Stark shift of nitrosoethane at 50 kV/cm

Treat nitrosoethane (SMILES CCN=O), with the dihedral O–N–C–C near 125°, as a rigid rotor with principal axes a, b and c, ignoring nuclear spin and any torsion or inversion (whose tunnelling can average away a component of a real dipole). Its calculated dipole (B3LYP/def2-SVPD) is 2.51 D along the a axis, 0.96 D along the b axis and 0.12 D along the c axis. With no angular momentum about the field, a state is a function of the field's direction n = (x, y, z) in the frame (a, b, c). In GHz, with its rounded rotational constants, a coupling of 0.5034 per D·kV/cm and L = −i n×∇ on the unit sphere,

H = 27.42 L_x² + 4.66 L_y² + 4.497 L_z² − 63.2x − 24.2y − 3z.

Bound its lowest eigenvalue E, and how well 50 kV/cm orients the dipole. All claims are about this model, not about experiment.

Bounds, including derived ones and any figure marked "at least", are rounded outwards (lower ones down, upper ones up), and the field term's minimum is rounded down. Gaps and percentages come from the printed bounds.

The field term alone gives E ≥ −67.7413. To use the kinetic energy, take Barta's bound E ≥ min Hψ/ψ with ψ = exp(k·n). The linear part of this local energy is (9.157k_x − 63.2)x + (31.917k_y − 24.2)y + (32.08k_z − 3)z, and the rest is −27.42(n×k)_x² − 4.66(n×k)_y² − 4.497(n×k)_z². Cancelling the linear part, with k ≈ (6.9, 0.758, 0.0935), proves E ≥ −238, worse than before. The better choice k = (2.16, 0.45, 0.056) has

Hψ/ψ ≈ −43.421x − 9.837y − 1.204z − 0.925x² + 8.742xy + 1.127xz − 21.067y² + 1.382yz − 27.294z².

Add 27.38(x² + y² + z² − 1), which is zero, and complete the squares:

26.45(x + 0.1652y + 0.02131z − 0.8207)² + 5.591(y + 0.1069z − 0.2382)² + 0.009811(z + 0.3276)² − 45.515.

Done in exact fractions, this gives E ≥ −45.52.

From above, k = (2.5, 0.5, 0.06) has |⟨n⟩| = coth 2|k| − 1/(2|k|) = 0.8040124, with |k| = 2.550216, and energy (0.8040124/2.550216)(4.5785·2.5² + 15.9585·0.5² + 16.04·0.06² − 63.2·2.5 − 24.2·0.5 − 3·0.06). Hence E ≤ −43.386.

For a convergent ladder, keep the spherical harmonics up to J, and within the rest replace the field term by its minimum, about −67.7413. That lowers H and leaves only shell J + 1 coupled; higher shells lie above 4.497(J + 2)(J + 3) − 67.7413. At J = 0 the coupled levels solve E = −63.2²/[3(−58.58 − E)] − 24.2²/[3(−35.82 − E)] − 3²/[3(−35.66 − E)], and the bound is the least of all these.

J | lower | Ritz (upper) | gap/|E| | time
0 | −78 | 0 | 179% | 4 ms
1 | −63 | −33 | 69% | 6 ms
2 | −47.0 | −41.9 | 12% | 4 ms
3 | −43.60 | −43.32 | 0.64% | 5 ms
4 | −43.4684 | −43.4589 | 0.022% | 6 ms
5 | −43.46512 | −43.46491 | 0.00048% | 9 ms
6 | −43.465064 | −43.465061 | 6.9×10⁻⁶% | 10 ms

So the exponentials miss E by 4.7% from below and 0.18% from above, and the ladder passes them at J = 3 and J = 4. Second-order perturbation theory, −(63.2²/9.157 + 24.2²/31.917 + 3²/32.08)/3 = −152, is too low by at least 100. Harmonic libration about the field, with quanta 24.69 and 32.10, gives half their sum less 67.7413, or −39.35, too high by at least 4.1. Taken alone, the dipole along a gives [−41.498, −41.497], the dipole along b gives [−5.5369, −5.5368] and the dipole along c gives [−0.093352, −0.093351]; their sum is too low by at least 3.6.

E is concave in the field, and its slope against the relative field is −√(63.2² + 24.2² + 3²)⟨cos⟩, for the angle between dipole and field. At 49.5 and 50.5 kV/cm it is at least −42.92742 and −44.00339, against at most −43.46506 midway. So (−42.92742 + 43.46506)/0.01 ≤ √(63.2² + 24.2² + 3²)⟨cos⟩ ≤ (−43.46506 + 44.00339)/0.01, and for nitrosoethane ⟨cos⟩ lies in [0.7936, 0.7947]. The last Ritz state has ⟨n⟩ = (0.789, 0.16, 0.02), uncertified, for a dipole along (0.933, 0.357, 0.044). The next eigenvalue of this H, 9.157 above E without a field, lies in [−6.37899, −6.37879] by the last row's matrices, which is 37.0860 to 37.0863 above it.

Gaps and ratios use the printed bounds unless stated. Intermediate decimals and uncertified values are each rounded from full precision, but the libration estimate uses the printed ones. The comparisons with E use the table's best bounds, which are tighter than the worked exponentials'.